Bounds on the singular moments of Ar¹⁶⁺ in its 2¹P state

Ar¹⁶⁺ has H = −½∇₁² − ½∇₂² − 18/r₁ − 18/r₂ + 1/r₁₂, in atomic units, in the continuum, with a fixed nucleus. ψ is its lowest ¹P state of odd parity, 2¹P. Enclose ⟨1/r₁² + 1/r₂²⟩ and ⟨1/r₁₂²⟩, using Hylleraas trial functions φ: exponentials times polynomials in r₁, r₂ and r₁₂, integrated in interval arithmetic. Bounds are rounded outwards. Widths are taken from the printed bounds; other table entries, intermediate steps and diagnostics use unrounded values.

Temple's L is rounded down. The table's values of τ and the margins after “within” are rounded up.

Dropping the repulsion lowers every level, so the second ¹P level of Ar¹⁶⁺ is above the bare 1s3p energy, β = −162(1 + 1/9) = −180. The 286-term function has the energy U = −197.97792076 and variance 0.000379, so Temple gives L = U − 0.000379/17.98 ≈ −197.9779419.

φ = z₂ exp(−18r₁ − 8.5r₂) + (1 ↔ 2) has E ≈ −197.967935, so by Eckart its angle to the 2¹P state has tan θ ≤ τ = √((E − L)/(β − E)) = √(0.010007/17.968) ≈ 0.02360. Half of the kinetic energy T binds each electron by at most 324, so T ≤ 2(H + 648). The error δ = φ − ψ cos θ has ‖δ‖² = sin²θ and carries all of φ's excess energy, so ⟨δ|T|δ⟩ ≤ 2(0.0100 + 0.000557×450.0) ≈ 0.53. For A ≥ 0, √⟨A⟩ obeys the triangle inequality.

For A = 1/r₁² + 1/r₂², φ's direct term is 8065/12 and its exchange term 0, so the mean is a ≈ 672.1. Hardy's inequality gives A ≤ 8T, so cos θ √⟨A⟩ is within √(8×0.521) ≈ 2.05 of √a = 25.92, and ⟨A⟩ lies in [570, 783].

For A = 1/r₁₂², φ's direct term is 25.62 and its exchange term 6.376, so the mean is a ≈ 31.99. Hardy's inequality in the relative coordinate gives A ≤ 4T, so cos θ √⟨A⟩ is within √(4×0.521) ≈ 1.45 of √a = 5.656, and ⟨A⟩ lies in [17.7, 50.5].

Each row takes the same L, and all terms up to a total degree, with the exponents (18, 8.5) from degree 1 and (20, 11) from degree 6. The coefficients minimize E, but at degree 1 they are then rounded to two digits:
degree | terms | seconds | E − L | τ | ⟨1/r₁² + 1/r₂²⟩ in φ | in ψ | ⟨1/r₁₂²⟩ in φ | in ψ
0 | 1 | 0.68 (mostly shared set-up) | 0.0100 | 0.0236 | 672.1 | [570, 783] | 31.99 | [17.7, 50.5]
1 | 4 | 0.13 | 0.00441 | 0.0157 | 672.6 | [604, 745] | 31.45 | [21.6, 43.2]
2 | 10 | 0.22 | 0.00119 | 0.00814 | 672.5 | [636, 710] | 31.26 | [25.9, 37.1]
3 | 20 | 0.28 | 0.000316 | 0.00420 | 672.5 | [653, 692] | 31.19 | [28.3, 34.2]
4 | 35 | 0.51 | 0.000101 | 0.00238 | 672.45 | [661, 684] | 31.158 | [29.5, 32.9]
6 | 84 | 2.9 | 2.21×10⁻⁵ | 0.00111 | 672.45 | [667, 678] | 31.139 | [30.3, 32.0]
8 | 165 | 8.0 | 2.12×10⁻⁵ | 0.00109 | 672.45 | [667.5, 677.4] | 31.138 | [30.4, 31.9]
10 | 286 | 22 | 2.11×10⁻⁵ | 0.00109 | 672.45 | [667.6, 677.4] | 31.137 | [30.4, 31.9]

The last intervals are 1.5% and 4.8% of their middles wide. From degree 6 on, most of E − L is Temple's own gap U − L, so that only a better L would help much. What follows uses the last row. The inequality of Hoffmann-Ostenhof and Thirring turns the first into a bound on the density at the nucleus: ρ(0) ≤ 18×677.4/(2π) ≈ 1941. Without the repulsion, ρ(0) would be 5832/π ≈ 1856, which this does not exclude.